Does a stack of six dielectric layers reflect at every angle up to 90°?

An infinite stack of period 1 has thicknesses d = 0.25, 0.15, 0.2, 0.05, 0.15 and 0.2 and permittivities ε = 8, 5, 4, 5, 2 and 16. Let ν be the period over the vacuum wavelength, and λ = (2πν)². Light that has angle θ in vacuum obeys −(p u′)′ = λ w u, with p = 1 and w = ε − sin²θ for TE waves, or p = 1/ε and w = 1 − sin²θ/ε for TM waves. The first gap runs from ν₁ to ν₂. Is any frequency in it for both polarizations and all θ ≤ 90°?

Bounds are rounded outwards (lower ones down, upper ones up). Percentages come from the printed numbers.

As θ grows w falls, so by min–max every edge rises, and only ν₂ at 0° and ν₁ at 90° matter. At 0° the two polarizations have the same bands, so start there with TE. The edges are the two lowest antiperiodic eigenvalues λⱼ = 1/xⱼ, and by Hadamard's theorem the period's transfer matrix has (2 + tr T)/4 = Π(1 − λxⱼ). A layer with r = d/p, m = wd and φ² = λrm multiplies (u, pu′) by [[cos φ, r sin φ/φ], [−λm sin φ/φ, cos φ]]. The running product T is a power series with exact rational coefficients, shown here cut short and rounded:

through layer | r | m | T₁₁ | T₁₂ | T₂₁ | T₂₂
1 | 0.25 | 2 | 1 − 0.25λ + 0.010417λ² | 0.25 − 0.020833λ | −2λ + 0.16667λ² | 1 − 0.25λ + 0.010417λ²
2 | 0.15 | 0.75 | 1 − 0.60625λ + 0.055632λ² | 0.4 − 0.075208λ | −2.75λ + 0.48073λ² | 1 − 0.49375λ + 0.044147λ²
3 | 0.2 | 0.8 | 1 − 1.2363λ + 0.21601λ² | 0.6 − 0.21129λ | −3.55λ + 1.2071λ² | 1 − 0.89375λ + 0.15341λ²
4 | 0.05 | 0.25 | 1 − 1.42λ + 0.28447λ² | 0.65 − 0.25983λ | −3.8λ + 1.5388λ² | 1 − 1.05λ + 0.21214λ²
5 | 0.15 | 0.3 | 1 − 2.0125λ + 0.55160λ² | 0.8 − 0.43308λ | −4.1λ + 2.0526λ² | 1 − 1.2675λ + 0.31526λ²
6 | 0.2 | 3.2 | 1 − 3.1525λ + 1.7107λ² | 1 − 0.96392λ | −7.3λ + 10.146λ² | 1 − 4.1475λ + 2.3969λ²

The full, unrounded product has
(2 + tr T)/4 ≈ 1 − 1.825 λ + 1.0268786 λ² − 0.22865862 λ³ + 0.027166664 λ⁴ − 0.0020030693 λ⁵ + …

The xⱼ are the Green's operator's eigenvalues, all positive, and Newton's identities give its traces sₙ = Σ xⱼⁿ:
s₁ = Σr Σm/4 = 1×7.3/4 = 1.825
s₂ ≈ 1.825 s₁ − 1.0268786 × 2 ≈ 1.2768678
s₃ ≈ 1.825 s₂ − 1.0268786 s₁ + 0.22865862 × 3 ≈ 1.1422062
s₄ ≈ 1.825 s₃ − 1.0268786 s₂ + 0.22865862 s₁ − 0.027166664 × 4 ≈ 1.0819734
s₅ ≈ 1.825 s₄ − 1.0268786 s₃ + 0.22865862 s₂ − 0.027166664 s₁ + 0.0020030693 × 5 ≈ 1.0540974

Since x₁ ≤ s₁, ν₁ ≥ 0.117 (Lyapunov, Krein). The ratio sₙ/sₙ₋₁ bounds x₁ from below, being a weighted mean of the xⱼ. Likewise the roots of (s₃ − xs₂)(s₅ − xs₄) = (s₄ − xs₃)² are Ritz values, and bound x₁ and x₂ from below. From these s₂ to s₅, x² − 1.431774x + 0.4334107 ≈ 0, so x₁ ≥ 0.99710 and x₂ ≥ 0.434. Each leaves less of s₅ for the other: x₁⁵ + x₂⁵ ≤ s₅, with x₂ ≤ x₁, gives x₁ ≤ 1.00763 and x₂ ≤ 0.585. The exact traces confirm all four. Without rounding, in terms of ν = 1/(2π√x), and ending at other traces, against a true gap of about 0.065228 (uncertified, from the roots of 2 + tr T):

last trace | ν₁ | ν₂ | share of the gap proved
1 | ≥ 0.117 | ≥ 0.166 | none
2 | [0.149, 0.191] | ≥ 0.178 | none
3 | [0.155, 0.169] | ≥ 0.183 | 21.5%
4 | [0.1576, 0.1625] | [0.191, 0.379] | 43.7%
5 | [0.15855, 0.15939] | [0.208, 0.242] | 74.5%
6 | [0.158793, 0.158868] | [0.2202, 0.2265] | 94.0%
7 | [0.1588167, 0.1588225] | [0.22341, 0.22441] | 99.0%
8 | [0.1588186, 0.1588191] | [0.22394, 0.22411] | 99.8%
9 | [0.1588187, 0.1588188] | [0.224031, 0.224055] | 99.98%

For TM at 90°:

through layer | r | m | T₁₁ | T₁₂ | T₂₁ | T₂₂
1 | 2 | 0.21875 | 1 − 0.21875λ + 0.0079753λ² | 2 − 0.14583λ | −0.21875λ + 0.015951λ² | 1 − 0.21875λ + 0.0079753λ²
2 | 0.75 | 0.12 | 1 − 0.42781λ + 0.032580λ² | 2.75 − 0.41115λ | −0.33875λ + 0.053844λ² | 1 − 0.50375λ + 0.039257λ²
3 | 0.8 | 0.15 | 1 − 0.75881λ + 0.10734λ² | 3.55 − 0.99515λ | −0.48875λ + 0.14134λ² | 1 − 0.97625λ + 0.14000λ²
4 | 0.25 | 0.04 | 1 − 0.886λ + 0.14668λ² | 3.8 − 1.2574λ | −0.52875λ + 0.17420λ² | 1 − 1.1233λ + 0.18493λ²
5 | 0.3 | 0.075 | 1 − 1.0559λ + 0.20953λ² | 4.1 − 1.6382λ | −0.60375λ + 0.24688λ² | 1 − 1.4195λ + 0.29296λ²
6 | 3.2 | 0.1875 | 1 − 3.2879λ + 1.5245λ² | 7.3 − 7.7306λ | −0.79125λ + 0.64474λ² | 1 − 2.4883λ + 1.1179λ²

The full, unrounded product has
(2 + tr T)/4 ≈ 1 − 1.44403125 λ + 0.66059246 λ² − 0.12027755 λ³ + 0.011721042 λ⁴ − 0.00071033512 λ⁵ + …

s₁ = Σr Σm/4 = 7.3×0.79125/4 = 1.44403125
s₂ ≈ 1.44403125 s₁ − 0.66059246 × 2 ≈ 0.76404133
s₃ ≈ 1.44403125 s₂ − 0.66059246 s₁ + 0.12027755 × 3 ≈ 0.51021605
s₄ ≈ 1.44403125 s₃ − 0.66059246 s₂ + 0.12027755 s₁ − 0.011721042 × 4 ≈ 0.35884835
s₅ ≈ 1.44403125 s₄ − 0.66059246 s₃ + 0.12027755 s₂ − 0.011721042 s₁ + 0.00071033512 × 5 ≈ 0.25966650

From these s₂ to s₅, x² − 1.104745x + 0.2680619 ≈ 0, so x₁ ≥ 0.74486 and x₂ ≥ 0.359. Then x₁ ≤ 0.76010 and x₂ ≤ 0.498. The exact traces confirm all four. Without rounding, in terms of ν = 1/(2π√x), and ending at other traces, against a true gap of about 0.059342:

last trace | ν₁ | ν₂ | share of the gap proved
1 | ≥ 0.132 | ≥ 0.187 | none
2 | [0.170, 0.219] | ≥ 0.202 | none
3 | [0.178, 0.195] | ≥ 0.206 | 18.5%
4 | [0.1809, 0.1887] | [0.211, 0.447] | 37.6%
5 | [0.1825, 0.1845] | [0.225, 0.266] | 68.2%
6 | [0.18312, 0.18333] | [0.2384, 0.2455] | 92.8%
7 | [0.183195, 0.183211] | [0.2418, 0.2430] | 98.7%
8 | [0.1832005, 0.1832019] | [0.24244, 0.24261] | 99.8%
9 | [0.1832009, 0.1832011] | [0.242529, 0.242551] | 99.98%

So ν₁ at 90° lies in [0.1832009, 0.1832011] for TM, and nine traces likewise put it in [0.16729, 0.16730] for TE, against [0.224031, 0.224055] for ν₂ at 0°. Hence 0.1832011 < ν < 0.224031 is in the gap throughout, which is 63% of the gap proved at 0°.